Cutting a C₂₃H₁₇ anion with four hexagons into fragments: lower bounds in the Hubbard model

The neutral parent is C₂₃H₁₇, with the SMILES [CH](c1ccccc1)c1ccc2cccc(-c3ccccc3)c2c1. Its 23 carbons, numbered in that order, have one π orbital each, and the 26 bonds are 1–2–…–7, 8–9–…–21, 22–23, 1–8, 2–7, 8–23, 11–22, 15–22 and 16–21. The Hamiltonian is H = −t Σ hᵢⱼ + U Σ nᵢ↑nᵢ↓, where hᵢⱼ = Σσ (c†ᵢσ cⱼσ + h.c.) hops along a bond. Here t = 1 and U = 6, so energies are in units of t.

We bound E₀, the lowest energy of this finite lattice model with 24 π electrons, using interacting pieces of at most six atoms.

Bounds are rounded outwards (lower ones down, upper ones up, after a tiny safety margin that can shift even round values). Gaps and percentages come from the printed numbers.

From above, the best determinant found, which breaks spin symmetry with |n↑ − n↓| up to 0.89, gives −3.318 and a matrix-product state of bond dimension 300 gives E₀ ≤ −6.384, with a hopping energy of −20.9. For a lower bound, put xᵢ = nᵢ − 1 and qᵢ = xᵢ²/2. Since Σxᵢ = 1, the on-site terms equal 6Σqᵢ + 3, and any multiple μ(Σxᵢ − 1) can be subtracted. If H is cut into pieces, E₀ is at least the sum of their lowest eigenvalues, each taken over all electron numbers N and spins S (Anderson's bound).

Start with the bonds. Each term is shared equally among those of the 26 pieces that contain it. Here μ = 3, which leaves a constant of 6. Like pieces share a row.

piece | how many | N, S | energy ≥
−h₁₂ + 3q₁ + 2q₂ − (3/2)x₁ − x₂ | 12 | 2, 0 | −1.1249
−h₃₄ + 3(q₃ + q₄) − (3/2)(x₃ + x₄) | 11 | 2, 0 or 3, 1/2 | −1.0001
−h₁₁,₂₂ + 2(q₁₁ + q₂₂) − (x₁₁ + x₂₂) | 3 | 2, 0 | −1.2361

So E₀ ≥ 6 − 12×1.1249 − 11×1.0001 − 3×1.2361 = −22.2082. The pieces' ground states disagree: ⟨q₁₁⟩ is 0.122 in {10, 11} but 0.138 in {11, 22} (the symmetry-averaged trial state has 0.103). Moving a little of a term to the piece where it contributes the higher energy raises the sum.

The next table tunes the shares, then adds a free-electron piece that spans the whole graph (its minimum is −Σ|one-electron levels|), and then lets overlapping pieces trade terms Sᵢ·Sⱼ, xᵢxⱼ and longer hops that cancel in the sum. Each entry has its own tuned μ. A linking piece is a bond that those rings miss, with its neighbours if that makes at most six.

pieces | how many | atoms in each | equal | tuned | free piece | trades | gap/hopping energy | seconds
bonds | 26 | 2 | −22.21 | −22.14 | −18.26 | −18.26 | 57% | 4.7
stars (an atom and its neighbours) | 23 | 3–4 | −11.60 | −9.83 | −9.83 | −9.68 | 16% | 9.6
connected triples | 35 | 3 | −13.08 | −11.68 | −11.67 | −11.58 | 25% | 12
hexagons with linking pieces | 7 | 5–6 | −9.15 | −8.14 | −8.14 | −7.96 | 7.5% | 32
connected sets of four | 53 | 4 | −12.50 | −9.18 | −9.18 | −8.88 | 12% | 96
bonds with all their neighbours | 26 | 4–6 | −10.97 | −8.69 | −8.69 | −8.41 | 9.7% | 61

For the hexagons with linking pieces, the three steps remove 37%, 0% and 7% of the equal shares' gap.

Here is a whole certificate on the hexagons with linking pieces, with the shares from the column “tuned” rounded. Here μ = 1.7, which leaves a constant of 4.7. A piece's slack is its mean in the trial state less its bound.

piece | copies | N, S | energy ≥ | slack
−0.7h₁₂ − 0.3h₁₈ − 0.4(h₂₃ + h₂₇) + 3q₁ + 3.5q₂ + 0.7(q₃ + q₇) + 0.5q₈ − 0.9x₁ − 0.6x₂ − 0.2(x₃ + x₇ + x₈) | 1 | 5, 1/2 | −0.932 | 0.186
−0.3(h₁₂ + h₈,₂₃) − 0.7h₁₈ − 0.4h₈₉ + 3q₁ + 0.5(q₂ + q₂₃) + 3.4q₈ + 0.9q₉ − 0.8x₁ − 0.2x₂ − 0.7x₈ − 0.3x₉ − 0.1x₂₃ | 1 | 5, 1/2 | −0.864 | 0.195
−0.6(h₂₃ + h₂₇) − (h₃₄ + h₄₅ + h₅₆ + h₆₇) + 2q₂ + 5.3(q₃ + q₇) + 6(q₄ + q₅ + q₆) − 0.9x₂ − 1.5(x₃ + x₇) − 1.7(x₄ + x₅ + x₆) | 1 | 7, 1/2 | −2.424 | 0.135
−0.6(h₈₉ + h₁₁,₂₂) − 0.7h₈,₂₃ − (h₉,₁₀ + h₁₀,₁₁ + h₂₂,₂₃) + 2.1q₈ + 5.1q₉ + 6q₁₀ + 3.2q₁₁ + 3.4q₂₂ + 5.5q₂₃ − 0.8(x₈ + x₁₁) − 1.4x₉ − 1.7x₁₀ − x₂₂ − 1.6x₂₃ | 1 | 7, 1/2 | −2.580 | 0.482
−(h₁₁,₁₂ + h₁₂,₁₃ + h₁₃,₁₄) − 0.4h₁₁,₂₂ − 0.5h₁₄,₁₅ − 0.3h₁₅,₂₂ + 2.8q₁₁ + 6(q₁₂ + q₁₃) + 5.3q₁₄ + 1.4q₁₅ + 1.6q₂₂ − 0.9x₁₁ − 1.7(x₁₂ + x₁₃) − 1.5x₁₄ − 0.6x₁₅ − 0.4x₂₂ | 1 | 7, 1/2 | −2.138 | 0.330
−0.5h₁₄,₁₅ − h₁₅,₁₆ − 0.7h₁₅,₂₂ − 0.4(h₁₆,₁₇ + h₁₆,₂₁) + 0.7(q₁₄ + q₁₇ + q₂₁) + 4.6q₁₅ + 3.8q₁₆ + q₂₂ − 0.2(x₁₄ + x₁₇ + x₂₁) − 1.1x₁₅ − 0.8x₁₆ − 0.3x₂₂ | 1 | 6, 0 | −1.641 | 0.435
−0.6(h₁₆,₁₇ + h₁₆,₂₁) − (h₁₇,₁₈ + h₁₈,₁₉ + h₁₉,₂₀ + h₂₀,₂₁) + 2.2q₁₆ + 5.3(q₁₇ + q₂₁) + 6(q₁₈ + q₁₉ + q₂₀) − 0.9x₁₆ − 1.5(x₁₇ + x₂₁) − 1.7(x₁₈ + x₁₉ + x₂₀) | 1 | 7, 1/2 | −2.376 | 0.109

So E₀ ≥ 4.7 − 0.932 − 0.864 − 2.424 − 2.580 − 2.138 − 1.641 − 2.376 = −8.255. The slacks add up to 1.872, which is this certificate's gap up to rounding, and 26% of that lies in the piece on {8, 9, 10, 11, 22, 23}. The best entry in the table of all the cuts gives −7.96 ≤ E₀ ≤ −6.384.